Weighted cluster bounds for the site-dependent Hubbard model on the two-leg ladder at n = 3/4

Spin-½ electrons move on an infinite one-dimensional lattice with sites A, B, C and D in each cell. Each cell's bonds, with the far end's cell offset in brackets, are of two types:
  α (legs): A–C, B–D, C–A(1), D–B(1), with t = 1
  β (rungs): A–B, C–D, with t = 0.5
Each site has three bonds.

  H = −Σ_bonds t T_ij + Σ_sites U d_i,

with T_ij = Σ_σ (c†_iσ c_jσ + h.c.), n_i = n_i↑ + n_i↓ and d_i = n_i↑ n_i↓. Here U = 8 on A and D; U = −4 on B and C. There are n = 3/4 electrons per site, or 3 per cell, and e is the ground-state energy per site. How well do clusters of 2 to 8 sites, and stars, bound e from below?

Bounds are rounded outwards (lower ones down, upper ones up), and levels are rounded down unless marked “about”. Unless stated otherwise, gaps and percentages come from the printed numbers.

Single bonds. Sharing each site's terms equally among its bonds writes H − μ Σ n_i, with μ = −2.5, as a sum of two-site operators h.
  α, 4 per cell (1 = A, 2 = C): h = −T_12 + (8/3) d_1 − (4/3) d_2 + (5/6)(n_1 + n_2). Its covalent and two ionic singlets form [[5/3, −√2, −√2], [−√2, 13/3, 0], [−√2, 0, 1/3]]. With N = 0 to 4 electrons the lowest levels are 0, −1/6, −0.6887, 19/6 − √5 ≥ 0.9305 and 14/3.
  β, 2 per cell (1 = A, 2 = B): h = −0.5 T_12 + (8/3) d_1 − (4/3) d_2 + (5/6)(n_1 + n_2). Its covalent and two ionic singlets form [[5/3, −0.5√2, −0.5√2], [−0.5√2, 13/3, 0], [−0.5√2, 0, 1/3]]. The levels are 0, 1/3, 0.0090, 19/6 − 0.5√17 ≥ 1.1051 and 14/3.
A cell has ⟨Σ n_i⟩ = 3, so e ≥ [4 × (−0.6887) + 2 × (0) − 2.5 × 3]/4 = −2.5637.

Stars. Give each site its own terms, with μ = −1.8, and half of each of its bonds. Its neighbours then enter through a single orbital 2, with hopping ½√(Σt²).
  A and D: Σt² = 2 × 1² + 0.5², so h = −0.75 T_12 + 8 d_1 + 1.8 n_1, with lowest levels 0, 0.9 − 0.15√61 ≥ −0.2716, −0.5080, 1.7429 and 11.6 for N = 0 to 4.
  B and C: Σt² = 2 × 1² + 0.5², so h = −0.75 T_12 − 4 d_1 + 1.8 n_1, with lowest levels 0, 0.9 − 0.15√61 ≥ −0.2716, −1.0400, 0.7 − 0.05√709 ≥ −0.6314 and −0.4 for N = 0 to 4.
So e ≥ [2 × (−0.5080) + 2 × (−1.0400) − 1.8 × 3]/4 = −2.1240.

Upper bounds come from trial states. Uncorrelated sites, filled at random so as to minimize just the on-site terms, have energy −1.5. A BCS state (on-site pair amplitudes up to 0.39) gives e ≤ −1.8694. Matrix-product states of bond dimension 16, 40 and 100 give e ≤ −1.8769, −1.8830 and −1.8839. A gap is the distance from a lower bound to −1.8839, relative to the energy −1.5 + 1.8839 = 0.3839 gained over the uncorrelated sites.

Anderson's clusters. Averaging a ground state over the lattice's symmetries keeps its energy and gives equivalent terms equal means. The equivalent sites are A ~ D and B ~ C. So if a cluster operator h has the same total coefficient, for each type of term, as one cell of H − μ Σ n_i, then 4e − 3μ = ⟨h⟩, which is at least the lowest level λ of h over all sectors of particle number and Sᶻ. Each bound has its own best μ, and a cluster's means refer to a mixture of the lowest states of h with the right density. The table gives the lower bound on e when each total is shared equally, and when the shares are optimized. Sites are named by position, so B1 is site B of cell 1.
row | sites | shape | bonds | largest sector | equal weights | optimized | gap | seconds
(a) | A0 B0 C0 | path | 1α 1β | 9 | −2.4584 | −2.1928 | 80% | <0.1
(b) | A0 B0 C0 D0 | 4-ring | 2α 2β | 36 | −2.1568 | −2.1568 | 71% | <0.1
(c) | A0 C0 D0 A1 | star | 2α 1β | 36 | −2.2406 | −2.2029 | 83% | <0.1
(d) | A0 B0 C0 D0 A1 | 4-ring, one dangling site | 3α 2β | 100 | −2.1300 | −2.0730 | 49% | 0.1
(e) | A0 B0 C0 D0 A1 B1 | two 4-rings | 4α 3β | 400 | −2.0628 | −1.9663 | 21% | 0.3
(f) | A0 B0 C0 D0 A1 B1 C1 | two 4-rings, one dangling site | 5α 3β | 1225 | −2.0007 | −1.9326 | 13% | 2
(g) | A0 B0 C0 D0 A1 B1 C1 D1 | three 4-rings | 6α 4β | 4900 | −2.0091 | −1.9219 | 9.9% | 7
With equal weights (g) loses to some smaller cluster. Optimized, (e) with 6 sites beats every equal-weight row.

Number the sites as listed, from 1. Row (a) has bonds α 13, β 12. Its optimized weights, at μ = −2.62, round to
  h = −4 T_13 − T_12 + 16 d_1 + 0.17 d_2 − 8.17 d_3 + 5.24 n_1 − 0.12 n_2 + 5.36 n_3.
With 0, 1, 2, … electrons the lowest levels are about 0.00, −0.46, −0.908, −0.910, −0.917, 7.03, 28.96. The proved minimum gives e ≥ [−0.9170 − 2.62 × 3]/4 ≥ −2.1943. A separate certificate, not shown, has less rounded coefficients, and its own minimum over all particle numbers gives −2.1928.

Row (d) has bonds α 13 24 35, β 12 34. Its optimized weights, at μ = −2.53, round to
  h = −2.59 T_13 − 0.1 T_24 − 1.31 T_35 − 0.7 T_12 − 0.3 T_34 + 9.77 d_1 + 0.6 d_4 + 5.63 d_5 + 0.08 d_2 − 8.08 d_3 + 3.98 n_1 + 0.06 n_4 + 1.02 n_5 − 0.04 n_2 + 5.1 n_3.
The levels are about 0.00, −0.30, −0.702, −0.704, −0.702, −0.56, 0.13, 1.79, 7.08, 14.06, 28.24. The proved minimum gives e ≥ [−0.7039 − 2.53 × 3]/4 ≥ −2.0735. A separate certificate with less rounded coefficients gives −2.0730.

Row (e) has bonds α 13 24 35 46, β 12 34 56. Its optimized weights, at μ = −2.33, round to
  h = −0.5(T_13 + T_35)/2 − 3.5(T_24 + T_46)/2 − 0.38(T_12 + T_56)/2 − 0.62 T_34 + 2.56(d_1 + d_5)/2 + 13.44 d_4 − 5.68(d_2 + d_6)/2 − 2.32 d_3 + 0.22(n_1 + n_5)/2 + 4.44 n_4 + 3.38(n_2 + n_6)/2 + 1.28 n_3.
The levels are about 0.00, −0.16, −0.846, −0.79, −0.876, −0.80, −0.872, −0.66, −0.41, 1.00, 2.44, 8.42, 26.64. The proved minimum gives e ≥ [−0.8761 − 2.33 × 3]/4 ≥ −1.9666. A separate certificate with less rounded coefficients gives −1.9663.

Row (f) has bonds α 13 24 35 46 57, β 12 34 56. In its certificate, at μ = −2.33, h is the sum over rows of the coefficient times the average of the operators.
operators | equal share | mean at equal shares (uncertified) | optimized coefficient, rounded
T_ij on α bonds, total −4:
  T_13 | 1/5 | 0.94 | −0.54
  T_24 | 1/5 | 0.76 | −0.34
  T_35 | 1/5 | 0.87 | −1.65
  T_46 | 1/5 | 0.73 | −0.42
  T_57 | 1/5 | 0.68 | −1.05
T_ij on β bonds, total −1:
  T_12 | 1/3 | 0.25 | −0.04
  T_34 | 1/3 | 0.30 | −0.44
  T_56 | 1/3 | 0.25 | −0.52
d_i on A and D, total 16:
  d_1 | 1/3 | 0.002 | 3.07
  d_4 | 1/3 | 0.01 | 3.08
  d_5 | 1/3 | 0.01 | 9.85
d_i on B and C, total −8:
  d_2 | 1/4 | 0.51 | −0.34
  d_3 | 1/4 | 0.72 | −6.27
  d_6 | 1/4 | 0.50 | −0.59
  d_7 | 1/4 | 0.57 | −0.8
n_i on A and D, total 4.66:
  n_1 | 1/3 | 0.15 | 0.03
  n_4 | 1/3 | 0.22 | 1.13
  n_5 | 1/3 | 0.22 | 3.5
n_i on B and C, total 4.66:
  n_2 | 1/4 | 1.16 | 0.22
  n_3 | 1/4 | 1.67 | 3.51
  n_6 | 1/4 | 1.13 | 0.39
  n_7 | 1/4 | 1.25 | 0.54
The levels are about 0.00, −0.21, −0.67, −0.64, −0.747, −0.742, −0.741, −0.703, −0.705, −0.48, 0.99, 4.12, 8.33, 13.02, 26.64. The proved minimum gives e ≥ [−0.7467 − 2.33 × 3]/4 ≥ −1.9342. A separate certificate with less rounded coefficients gives −1.9326. Equal weights let ⟨n_3⟩ exceed ⟨n_6⟩ by 0.54, and the optimum brings both to about 1.30.

Reweighting (f) gains 0.0681, or 58% of its gap at equal weights. By the unrounded bounds of separate runs, reweighting only n_i gives 26% of that gain, only d_i gives 14% and only T_ij gives 8%. Reweighting all but n_i gives 19%, all but d_i gives 66% and all but T_ij gives 58%.

The gap 0.0487 of (f) splits among the terms of H by the difference of their uncertified means:
term | coefficient per site | mean in the bound | in the best trial state | part of the gap
T_ij on α bonds | −1 | 0.7154 | 0.6207 | 0.095
T_ij on β bonds | −0.25 | 0.3593 | 0.3153 | 0.011
d_i on A and D | 4 | 0.0038 | 0.0028 | −0.004
d_i on B and C | −2 | 0.5713 | 0.5979 | −0.053

Result: −1.9219 ≤ e ≤ −1.8839, a gap of 9.9%. The lower bound comes from row (g), by a separate certificate that is not shown. The best mean-field energy found, −1.8694, is too high by 0.0145 to 0.0525.